Temple's inequality by Wick ordering in three dimensions

(a) A particle in three dimensions has H = −∇² + V with V = x⁴/2 + x²y²/2 + y⁴/2 + y²z²/2 + 4y² + z² (ħ²/2m = 1). E₀ is its lowest energy. Enclose E₀ from the mean and variance of H in a Gaussian.
(b) As in (a), with V = x⁴/2 + x²y²/2 + y⁴/2 + y²z²/2 + 4y² + 4z².

Bounds are rounded outwards (lower ones down, upper ones up), and energy variances are rounded up. Gaps and percentages come from the rounded numbers as printed.

(a) The ground state is unchanged by every reversal of coordinates that keeps V; let E₁ be the next such level. With V₀ = x² + 4y² + z²,
  V − V₀ = (1/2)(x² + y²/2 − 1)² + (3/8)(y² + 2/3)² + y²z²/2 − 2/3
V₀'s first such excited state is the one that grows as x² times its Gaussian, at 1 + 2 + 1 + 2 + 2 = 8, so E₁ ≥ 8 − 2/3 = 22/3 = ρ. If E₁ ≥ ρ, then (H − E₀)(H − ρ) ≥ 0, so a state of mean energy η < ρ and variance σ² gives Temple's bounds η − σ²/(ρ − η) ≤ E₀ ≤ η.

If a Gaussian φ² gives x the variance α, the Wick powers :x²: = x² − α, :x³: = x³ − 3αx and :x⁴: = x⁴ − 6αx² + 3α² are orthogonal, with ⟨(:xⁿ:)²⟩ = n!αⁿ. Mixed powers are their products. In them, the constant term of Hφ/φ is η and the rest gives σ².

Take φ = e^(−x²/2 − y² − z²/2), with variances (1/2, 1/4, 1/2). Then
  Hφ/φ = x⁴/2 + x²y²/2 + y⁴/2 + y²z²/2 − x² + 4
    = (1/2):x⁴: + (1/2):x²y²: + (1/2):y⁴: + (1/2):y²z²: + (5/8):x²: + (5/4):y²: + (1/8):z²: + 131/32
  σ² = (1/2)²(3/2) + (1/2)²(1/16) + (1/2)²(3/32) + (1/2)²(1/16) + (5/8)²(1/2) + (5/4)²(1/8) + (1/8)²(1/2) ≤ 0.829
with 45% of that from :x⁴:. So η = 131/32 and E₀ ≥ 131/32 − 0.829/(22/3 − 131/32) > 3.837.

Take φ = e^(−5x²/8 − 9y²/8 − z²/2), with variances (2/5, 2/9, 1/2). Then
  Hφ/φ = x⁴/2 + x²y²/2 + y⁴/2 + y²z²/2 − 25x²/16 − 17y²/16 + 9/2
    = (1/2):x⁴: + (1/2):x²y²: + (1/2):y⁴: + (1/2):y²z²: − (181/720):x²: + (13/240):y²: + (1/9):z²: + 10943/2700
  σ² = (1/2)²(384/625) + (1/2)²(64/2025) + (1/2)²(128/2187) + (1/2)²(4/81) + (181/720)²(8/25) + (13/240)²(8/81) + (1/9)²(1/2) ≤ 0.216
with 71% of that from :x⁴:. So η = 10943/2700 and E₀ ≥ 10943/2700 − 0.216/(22/3 − 10943/2700) > 3.987.

So 3.987 ≤ E₀ ≤ 4.053, a gap of 1.6% of the zero-point energy. Numerically (uncertified) E₀ ≈ 4.0315. On the same scale the lower bounds 3.837 and 3.987 miss it by 4.8% and 1.1%, and the upper bounds 4.094 and 4.053 by 1.6% and 0.53%.

(b) With V₀ = 9x²/4 + 4y² + 4z²,
  V − V₀ = (1/2)(x² + y²/2 − 9/4)² + (3/8)(y² + 1/6)² + y²z²/2 + y² − 61/24
V₀'s first such excited state is the one that grows as x² times its Gaussian, at 3/2 + 2 + 2 + 3 + 3 = 23/2, so E₁ ≥ 23/2 − 61/24 > 89/10 = ρ.

Take φ = e^(−x²/2 − y² − z²), with variances (1/2, 1/4, 1/4). Then
  Hφ/φ = x⁴/2 + x²y²/2 + y⁴/2 + y²z²/2 − x² + 5
    = (1/2):x⁴: + (1/2):x²y²: + (1/2):y⁴: + (1/2):y²z²: + (5/8):x²: + (9/8):y²: + (1/8):z²: + 81/16
  σ² = (1/2)²(3/2) + (1/2)²(1/16) + (1/2)²(3/32) + (1/2)²(1/64) + (5/8)²(1/2) + (9/8)²(1/8) + (1/8)²(1/8) ≤ 0.774
with 48% of that from :x⁴:. So η = 81/16 and E₀ ≥ 81/16 − 0.774/(89/10 − 81/16) > 4.860.

Take φ = e^(−5x²/8 − 9y²/8 − z²), with variances (2/5, 2/9, 1/4). Then
  Hφ/φ = x⁴/2 + x²y²/2 + y⁴/2 + y²z²/2 − 25x²/16 − 17y²/16 + 11/2
    = (1/2):x⁴: + (1/2):x²y²: + (1/2):y⁴: + (1/2):y²z²: − (181/720):x²: − (17/240):y²: + (1/9):z²: + 3392/675
  σ² = (1/2)²(384/625) + (1/2)²(64/2025) + (1/2)²(128/2187) + (1/2)²(1/81) + (181/720)²(8/25) + (17/240)²(8/81) + (1/9)²(1/8) ≤ 0.202
with 76% of that from :x⁴:. So η = 3392/675 and E₀ ≥ 3392/675 − 0.202/(89/10 − 3392/675) > 4.973.

So 4.973 ≤ E₀ ≤ 5.026, a gap of 1.1% of the zero-point energy. Numerically (uncertified) E₀ ≈ 5.0055. On the same scale the lower bounds 4.860 and 4.973 miss it by 2.9% and 0.65%, and the upper bounds 5.063 and 5.026 by 1.1% and 0.41%.